Lehmann's bounds on three ³B₂ levels of He₃⁴⁺ (isosceles triangle with apex angle 90°, R = 0.8 bohr)

Two electrons move in the continuum around fixed nuclei: He(1) and He(3) are each a distance R from He(2), at an angle of 90°, where R = 0.8. In atomic units Ĥ = h₁ + h₂ + 1/r₁₂, with h = −∇²/2 − 2/r_He(1) − 2/r_He(2) − 2/r_He(3). Energies omit the nuclear repulsion, 2·4/0.8 + 4/1.131 ≈ 13.54. The point group is C2v, with He(1) at (0, 0.57, −0.19), He(2) at (0, 0, 0.38) and He(3) at (0, −0.57, −0.19). In the sector ³B₂ (transforming like y), the levels are E₀ ≤ E₁ ≤ …, with each multiplet counted once. Enclose the lowest few together.

Energy bounds are rounded outwards (lower ones and ρ down, upper ones up), and certified gaps are rounded up. Heights above E₀ and their percentages come from the printed bounds.

The states of h below −0.83 are counted by the eigenvalues above 1 of its Birman–Schwinger kernel. Expanding that in 1950 Sturmians, with a bound on the rest, shows that eigenvalue number 31 is at most 0.963, so there are only 30: 13×a₁ + 7×b₂ + 7×b₁ + 3×a₂. Gaussian orbitals |i⟩ approximate those, and 5×a₁ + 2×b₂ + a₂ + 2×b₁ more allow for correlation. Bounds on their residuals prove h ≥ Σ eᵢ|i⟩⟨i| − 0.83(1 − P), where P projects on all 40. These are the main ones used below, with their radius about the centre of charge, their mean inverse distance from each kind of centre (which shows where they sit) and their e:

orbital | √⟨r²⟩ | ⟨1/r_He(1)⟩ | ⟨1/r_He(2)⟩ | e
1a₁ | 0.672 | 1.57 | 2.04 | −7.368
1b₂ | 0.946 | 1.67 | 1.14 | −4.863
2a₁ | 1.02 | 1.16 | 1.57 | −4.103
2b₂ | 1.9 | 0.71 | 0.71 | −2.121
3b₂ | 2.2 | 0.64 | 0.56 | −1.973
4b₂ | 3.6 | 0.39 | 0.39 | −1.170
5b₂ | 3.1 | 0.39 | 0.39 | −1.153
6b₂ | 3.2 | 0.37 | 0.37 | −1.121

Without repulsion a configuration has its bare energy, the sum of its e. A state with an electron outside P is only known to lie above −7.368 − 0.83 = −8.198, a ceiling on every bound from these orbitals. Bazley's projection restores part of the repulsion: by Cauchy–Schwarz, 1/r₁₂ is at least the operator that is (Q r₁₂ Q)⁻¹ on a set Q of configurations and 0 elsewhere, so that replacement lowers every level.

Alone in Q, a configuration is lifted by 1/⟨r₁₂⟩, which is less than its true ⟨1/r₁₂⟩, while the others stay at their bare energies. The lowest few are:

sector | configuration | bare | ⟨r₁₂⟩ | bare + 1/⟨r₁₂⟩ | ⟨1/r₁₂⟩
³B₂ | 1a₁ 1b₂ | −7.368 − 4.863 = −12.231 | 1.243 | −11.43 | 0.922
³B₂ | 1a₁ 2b₂ | −7.368 − 2.121 = −9.489 | 1.825 | −8.94 | 0.653
³B₂ | 1a₁ 3b₂ | −7.368 − 1.973 = −9.341 | 2.205 | −8.89 | 0.544
³B₂ | 1b₂ 2a₁ | −4.863 − 4.103 = −8.966 | 1.347 | −8.22 | 0.862
³B₂ | 1a₁ 4b₂ | −7.368 − 1.170 = −8.538 | 3.440 | −8.25 | 0.371
³B₂ | 1a₁ 5b₂ | −7.368 − 1.153 = −8.521 | 2.999 | −8.19 | 0.387
³B₂ | 1a₁ 6b₂ | −7.368 − 1.121 = −8.489 | 3.090 | −8.17 | 0.370

That projection supplies a ρ ≤ Eₙ. Take the lowest n Ritz functions ψ of K correlated Gaussians, with upper bounds λ and residuals r = (Ĥ − λ)ψ. If their matrix of (Ĥ − x)(Ĥ − ρ) has k negative eigenvalues, then at least k levels lie between x and ρ, so Eₙ₋ₖ > x. That is Lehmann's bound. Even with half its kinetic energy, h is certified to stay above −9.7. So with T the electrons' kinetic energy and any s > 0, Ĥ + c ≥ (T + s)/2 for c = 19.4 + s/2. Dividing the product by Ĥ + c gives a weighted bound, in which (ρ + c)μ takes the place of ‖r‖² when x is near λ, for a certified μ ≥ 2⟨r|(T + s)⁻¹|r⟩. For comparison, "one by one" estimates the gap from applying that to single functions from the top down, each taking as its ρ the better of the result for the level above and Bazley's bound on it.

³B₂ has 18·9 (a₁⊗b₂) + 9·4 (b₁⊗a₂) = 198 configurations. With Q made from the lowest orbitals:

orbitals | size of Q | E₀ ≥ | E₁ ≥ | E₂ ≥ | E₃ ≥
2 | 1 | −11.427 | −9.489 | −9.341 | −8.966
3 | 2 | −11.425 | −9.489 | −9.341 | −8.538
6 | 4 | −11.405 | −9.489 | −9.341 | −8.538
9 | 13 | −11.393 | −8.948 | −8.861 | −8.538
13 | 21 | −11.393 | −8.947 | −8.858 | −8.538
30 | 112 | −11.383 | −8.932 | −8.842 | −8.230
35 | 152 | −11.374 | −8.920 | −8.834 | −8.217
40 | 198 | −11.344 | −8.909 | −8.821 | −8.206

Take n = 3, ρ = −8.206, s = 5 and c = 21.9. In brackets is each Ritz value's gap to its weighted lower bound, with both rounded outwards:

K | λ₀ | λ₁ | λ₂ | seconds
12 | −11.250 (2.937) | −8.757 (3.214) | −8.616 (3.208) | 0.3
24 | −11.300 (0.195) | −8.841 (2.353) | −8.741 (1.750) | 0.8
48 | −11.315 (0.065) | −8.883 (0.452) | −8.795 (0.319) | 2.3
96 | −11.3208 (0.0081) | −8.891 (0.064) | −8.803 (0.071) | 6.1
192 | −11.3215 (0.0013) | −8.8923 (0.0082) | −8.804 (0.012) | 22
384 | −11.32162 (0.00021) | −8.8925 (0.0016) | −8.8049 (0.0024) | 93

At K = 384, the certified gaps compare with the estimates from the matrix's diagonal alone:

level | ‖r‖²/(ρ − λ) | unweighted gap | μ(ρ + c)/(ρ − λ) | weighted gap | one by one
E₀ | 0.408/3.11562 ≈ 0.13 | 0.14 | 4.68×10⁻⁵·13.694/3.11562 ≈ 0.00021 | 0.00021 | 0.00025
E₁ | 0.411/0.6865 ≈ 0.60 | 0.64 | 7.70×10⁻⁵·13.694/0.6865 ≈ 0.0015 | 0.0016 | 0.012
E₂ | 0.370/0.5989 ≈ 0.62 | 0.58 | 9.94×10⁻⁵·13.694/0.5989 ≈ 0.0023 | 0.0024 | 0.0023

level | leading configurations (uncertified) | best enclosure | height above E₀
E₀ | 1a₁ 1b₂ over 99% | [−11.32183, −11.32162] | —
E₁ | 1a₁ 2b₂ 74%, 1a₁ 3b₂ 22% | [−8.8941, −8.8925] | [2.42752, 2.42933] (±0.037%)
E₂ | 1a₁ 3b₂ 74%, 1a₁ 2b₂ 21% | [−8.8073, −8.8049] | [2.51432, 2.51693] (±0.052%)